Casimir inequalities for the spin-(½, 3/2, 3/2) Heisenberg twisted AB₂ chain

Each cell n ∈ ℤ has spins aₙ, bₙ and cₙ of lengths ½, 3/2 and 3/2 (ħ = 1), and

H = Σₙ [2 (aₙ·bₙ + cₙ·aₙ₊₁) + 3 (aₙ·cₙ + bₙ·aₙ₊₁)].

Bound the ground-state energy per cell, e, in exact rationals by adding angular momenta.

Bounds and percentage ranges are rounded outwards (lower ends down, upper ends up), but a fraction's decimal after ≈ is rounded to the nearest. The gap and percentages come from the printed bounds.

Averaged over n, let x = ⟨aₙ·bₙ + cₙ·aₙ₊₁⟩/2 and y = ⟨aₙ·cₙ + bₙ·aₙ₊₁⟩/2, so that e = 4x + 6y. A block here is two groups of spins, with one coupling inside each and one between them. The pairs in a group of total length A add up to [A(A + 1) − Σs(s + 1)]/2, and groups of lengths A ≥ B have a scalar product in [−B(A + 1), AB]. A block's lowest level, averaged over its images under the lattice's symmetries, is a linear inequality on the means, and a linear program combines these.

Single bonds give x ≥ −5/4 and y ≥ −5/4, so e ≥ −5 − 15/2 = −25/2 = −12.5.

Blocks of three spins:
- a₁·(b₁ + c₁) ≥ −½×(3 + 1), so x + y ≥ −2 (the last optimum had −5/2).
- a₂·(b₁ + c₂) ≥ −½×(3 + 1), so y ≥ −1 (was −5/4).
Then e = 4(x + y) + 2y ≥ −8 − 2 = −10. An optimal point is x = −1, y = −1.

Blocks of four spins:
- a₂·(b₁ + c₁ + b₂) ≥ −½×(9/2 + 1), so 2x + y ≥ −11/4 (was −3).
- a₂·(b₁ + c₁ + c₂) ≥ −½×(9/2 + 1), so x + 2y ≥ −11/4 (was −3).
Then e = (2/3)(2x + y) + (8/3)(x + 2y) ≥ −11/6 − 22/3 = −55/6 ≈ −9.1667. An optimal point is x = −11/12, y = −11/12.

Blocks of five spins:
- a₂·(b₁ + c₁ + b₂ + c₂) ≥ −½×(6 + 1), so x + y ≥ −7/4 (was −11/6).
Then e = 2(x + y) + 2(x + 2y) ≥ −7/2 − 11/2 = −9. An optimal point is x = −3/4, y = −1. Such blocks of six gain nothing in x and y alone.

All two-group blocks of up to six among seven consecutive spins (ordered a₁, b₁, c₁, a₂, …), with 12 unknowns, stay at −9.

From above, take products of blocks in which two groups at full length are coupled to their least total spin. The projection theorem gives the moments, and a bond between blocks has their product. Periods of 1, 2 and 3 cells were searched.
- Single spins, repeated every cell: point a₁ up and b₁, c₁ down. Then x = −3/4 and y = −3/4, so e ≤ −15/2 = −7.5.
- Pairs: nothing lower was found.
- Up to five spins, repeated every three cells: couple b₁ + c₁ + c₂ (spin 9/2) with a₁ + a₂ (spin 1) to total spin 7/2, pointing up, so that, for example, ⟨a₁·b₁⟩ = −11/12, ⟨bᶻ₁⟩ = 77/54 and ⟨aᶻ₁⟩ = −7/18; couple b₂ + b₃ + c₃ (spin 9/2) with a₃ to total spin 4, pointing up, so that, for example, ⟨b₂·a₃⟩ = −11/12, ⟨bᶻ₂⟩ = 22/15 and ⟨aᶻ₃⟩ = −2/5. Then x = (−3×11/12 − 3×77/135)/6 = −803/1080 and y = (−5×11/12 − 77/135)/6 = −2783/3240, so e ≤ −1463/180 ≈ −8.1278.

Numerically, locally translation-invariant density matrices on 7 spins certify e ≥ −8.790 (2 s for the best cluster tried), and a matrix-product state of bond dimension 16 certifies e ≤ −8.759 (0.9 s). The gap between the rational bounds −9 and −1463/180 is 0.872, about 10% of |e| ≈ 8.759. By the numerical bounds, the rational lower bound's own error is 24 to 28% of that gap.

The matrix-product state has x = −0.810 and y = −0.920 (uncertified). Its excess over −9 is the sum of each inequality's slack times its multiplier:

inequality | slack | multiplier | product
x + y ≥ −7/4 | 0.020 | 2 | 0.040
x + 2y ≥ −11/4 | 0.100 | 2 | 0.200

These products, from the rounded means, add up to 0.240.

With coupling J on the y bonds, e = 4x + 2Jy. Other blocks then matter too:
- a₂·(c₁ + b₂) ≥ −½×(3 + 1), so x ≥ −1.

J | optimal x, y | e ≥
0 to 2 | −1, −3/4 | −4 − (3/2)J
2 to 8 | −3/4, −1 | −3 − 2J